A pentagon in the magnetic field B = 3

The vertices are (0, 0), (3, 0), (3, 3), (2, 3) and (0, 1). Bound the lowest eigenvalue λ₁ of the continuum (−i∇ − A)², with curl A = B and hard walls.

Bounds, including that on |A|, are rounded outwards (lower ones down, upper ones up). Percentages come from the printed bounds.

The flux is 3×7/2π = 3.34 quanta. Take A = B(0.1x − 0.5y + 0.4, 0.5x − 0.1y − 0.8).

corner | A/B | squared
(0, 0) | (0.4, −0.8) | 0.8
(3, 0) | (0.7, 0.7) | 0.98
(3, 3) | (−0.8, 0.4) | 0.8
(2, 3) | (−0.9, −0.1) | 0.82
(0, 1) | (−0.1, −0.9) | 0.82

So |A| ≤ 0.99B, and by the triangle inequality no √λₙ moves faster than 0.99 per unit of B. If the bound so carried for level n exceeds Ritz value n − 1, Lehmann–Goerisch restores tight lower bounds below n. Each step thus spends at least one level. At B = 0, where Lehmann–Goerisch starts the chain from Liu's bound on a higher level, 3.1074 ≤ λ₁ ≤ 3.1075. Each row carries one bound to the next field, checks it against the Ritz value below it, and encloses λ₁ there.

at the old B | new B | carried bound | Ritz | λ₁
λ₂₃ ≥ 51.45 | 0.06 | (√51.45 − 0.0594)² ≥ 50.60 | λ₂₂ ≤ 49.36 | 3.107 to 3.108
λ₂₂ ≥ 48.91 | 0.2 | (√48.91 − 0.1386)² ≥ 46.99 | λ₂₁ ≤ 46.30 | 3.111 to 3.112
λ₂₀ ≥ 45.14 | 0.36 | (√45.14 − 0.1584)² ≥ 43.03 | λ₁₉ ≤ 42.63 | 3.120 to 3.121
λ₁₉ ≥ 42.20 | 0.4 | (√42.20 − 0.0396)² ≥ 41.68 | λ₁₈ ≤ 41.02 | 3.123 to 3.124
λ₁₈ ≥ 40.74 | 0.54 | (√40.74 − 0.1386)² ≥ 38.98 | λ₁₇ ≤ 38.78 | 3.136 to 3.137
λ₁₇ ≥ 38.40 | 0.6 | (√38.40 − 0.0594)² ≥ 37.66 | λ₁₆ ≤ 37.28 | 3.143 to 3.144
λ₁₆ ≥ 37.12 | 0.82 | (√37.12 − 0.2178)² ≥ 34.51 | λ₁₅ ≤ 34.21 | 3.175 to 3.176
λ₁₅ ≥ 34.01 | 0.96 | (√34.01 − 0.1386)² ≥ 32.41 | λ₁₄ ≤ 32.12 | 3.200 to 3.201
λ₁₃ ≥ 31.45 | 1.26 | (√31.45 − 0.297)² ≥ 28.20 | λ₁₂ ≤ 28.02 | 3.267 to 3.268
λ₁₂ ≥ 27.92 | 1.36 | (√27.92 − 0.099)² ≥ 26.88 | λ₁₁ ≤ 26.68 | 3.293 to 3.294
λ₁₁ ≥ 26.59 | 1.6 | (√26.59 − 0.2376)² ≥ 24.19 | λ₁₀ ≤ 23.99 | 3.363 to 3.364
λ₁₀ ≥ 23.92 | 1.74 | (√23.92 − 0.1386)² ≥ 22.58 | λ₉ ≤ 22.36 | 3.409 to 3.410
λ₉ ≥ 22.29 | 2 | (√22.29 − 0.2574)² ≥ 19.92 | λ₈ ≤ 19.80 | 3.505 to 3.506
λ₈ ≥ 19.74 | 2.2 | (√19.74 − 0.198)² ≥ 18.01 | λ₇ ≤ 17.86 | 3.586 to 3.587
λ₇ ≥ 17.83 | 2.44 | (√17.83 − 0.2376)² ≥ 15.87 | λ₆ ≤ 15.74 | 3.693 to 3.694
λ₆ ≥ 15.68 | 2.8 | (√15.68 − 0.3564)² ≥ 12.98 | λ₅ ≤ 12.92 | 3.872 to 3.873
λ₅ ≥ 12.89 | 3 | (√12.89 − 0.198)² ≥ 11.50 | λ₄ ≤ 11.42 | 3.98085 to 3.98088

After 17 steps with 586 quintic functions (3.8 s), 3.98085 ≤ λ₁ ≤ 3.98088, a width of 0.0034% of the magnetic shift, which is about 3.98088 − 3.1074 = 0.87348. Also 5.914 ≤ λ₂ ≤ 5.915 and 8.371 ≤ λ₃ ≤ 8.373. The Landau bound λ₁ ≥ B reaches 75% of λ₁, and the diamagnetic bound, which is the field-free 3.1074, reaches 78%. Uncertified, the field-free state has the position covariance C ≈ [0.233, 0.059; 0.059, 0.233], so its shift B² det C/tr C ≈ 0.981 in the best linear gauge is 1.12 times the true one.